Temple's bound with a proved gap for a 12-site piece of the triangular lattice in the Hubbard model

The sites, with one orbital each, lie on a triangular grid:

 1   2   3   4   5
       6       7   8
     9  10  11  12

The 18 nearest-neighbour bonds are 1–2–3–4–5, 7–8, 9–10–11–12, 2–6, 3–6, 4–7, 5–7, 5–8, 6–9, 6–10, 7–11, 7–12 and 8–12. The Hamiltonian is H = −t Σ hᵢⱼ + U Σ nᵢ↑nᵢ↓, where hᵢⱼ = Σσ (c†ᵢσ cⱼσ + h.c.) hops along a bond. Here t = 1 and U = 4, so energies are in units of t.

With three electrons and total spin 1/2, this finite lattice model has 572 multiplets, with energies E₀ ≤ E₁ ≤ …. We bound E₀ from both sides, using only products of the Hamiltonian with vectors.

Bounds are rounded outwards: lower ones (including Temple's ρ) down, and upper ones (the mean energies) up. Differences and percentages come from the printed numbers.

Temple's inequality says that a state with mean energy m and variance σ² gives E₀ ≥ m − σ²/(ρ − m), provided that m < ρ ≤ E₁. It follows from ⟨(H − E₀)(H − ρ)⟩ ≥ 0. A Ritz value for E₁ is an upper bound, so it can't serve as ρ. But the repulsion is positive, so no level Eⱼ falls as U grows, and at U = 0 all are known. The one-electron levels are −3.3396, −2.6198, −1.6669, −0.8791, −0.3396, −0.0301, 0.7438, 1.1393, 1.5323, 1.5727, 1.7330 and 2.1541. Listing their occupations from the lowest up, the free doublets begin:

level | occupations | energy
E₀ | 21 | −9.2990
E₁ | 12 | −8.5792
E₂ | 201 | −8.3461
E₃–E₄ | 111 | −7.6263
E₅ | 2001 | −7.5583

The free E₁ gives ρ = −8.580, but at U = 4 the best trial state has m = −8.765993, which leaves little room. So start from E₂ ≥ −8.347 and raise U in steps, with the start and the steps planned from the numerical low spectrum up to the final U. Eⱼ ≥ x means that at most j levels lie below x, so finding i of them in a window under x leaves at most j − i below the window, there and at all larger U. Residuals verify each value to 10⁻⁴ (<0.01 s in all, without the planning).

U | known | eigenvalues found below that | conclusion
1.2 | E₂ ≥ −8.347 | −8.3566 | E₁ ≥ −8.357

So ρ = −8.357 is valid at U = 4. The trial states are Lanczos vectors grown from the free ground doublet, which has Σ⟨nᵢ↑nᵢ↓⟩ = 0.00003 + 0.0026 + 0.0057 + 0.0104 + 0.0208 + 0.0105 + 0.0854 + 0.0253 + 0.0014 + 0.0046 + 0.0103 + 0.0210 ≈ 0.1980, and so m ≈ −9.2990 + 4×0.1980. The tridiagonal matrix begins with −8.51, 1.98, −2.66, −0.97, −0.90 on its diagonal and 1.59, 2.22, 2.12, 3.41 beside it. Lehmann's bound is Temple's for the vector of the same Krylov space that makes it highest. Widths are shares of the 0.259 that m gains in all.

Lanczos steps | m ≥ E₀ | σ² | ρ − m | Temple | width | Lehmann | width
0 | −8.507 | 2.54 | 0.150 | −25.5 | 6561% | −25.5 | 6561%
1 | −8.743 | 0.107 | 0.386 | −9.03 | 111% | −9.01 | 103%
2 | −8.762 | 0.0150 | 0.405 | −8.800 | 15% | −8.795 | 13%
3 | −8.76504 | 0.00354 | 0.40804 | −8.7738 | 3.4% | −8.7718 | 2.6%
4 | −8.7656 | 0.000994 | 0.4086 | −8.7681 | 0.97% | −8.7674 | 0.69%
6 | −8.765859 | 0.000329 | 0.408859 | −8.76667 | 0.31% | −8.76621 | 0.14%
8 | −8.765971 | 0.000104 | 0.408971 | −8.76623 | 0.10% | −8.766064 | 0.036%
10 | −8.765993 | 0.000014 | 0.408993 | −8.766028 | 0.014% | −8.766011 | 0.0069%

Taking E₀ ≈ −8.765993, after one step the upper bound is off by 0.023 and Temple's by 0.26. The inequality allows the admixed states to sit at ρ, 0.409 above E₀, while their typical excitation energy σ²/(m − E₀) is 0.107/0.023 ≈ 4.7. The numerical E₁ ≈ −8.042 in place of ρ would narrow Temple's last bracket by a factor of 1.77. Temple's last bound is −8.766028, and Lehmann's best gives −8.766011 ≤ E₀ ≤ −8.765993. This doublet is nondegenerate, with the next at least 0.408993 higher.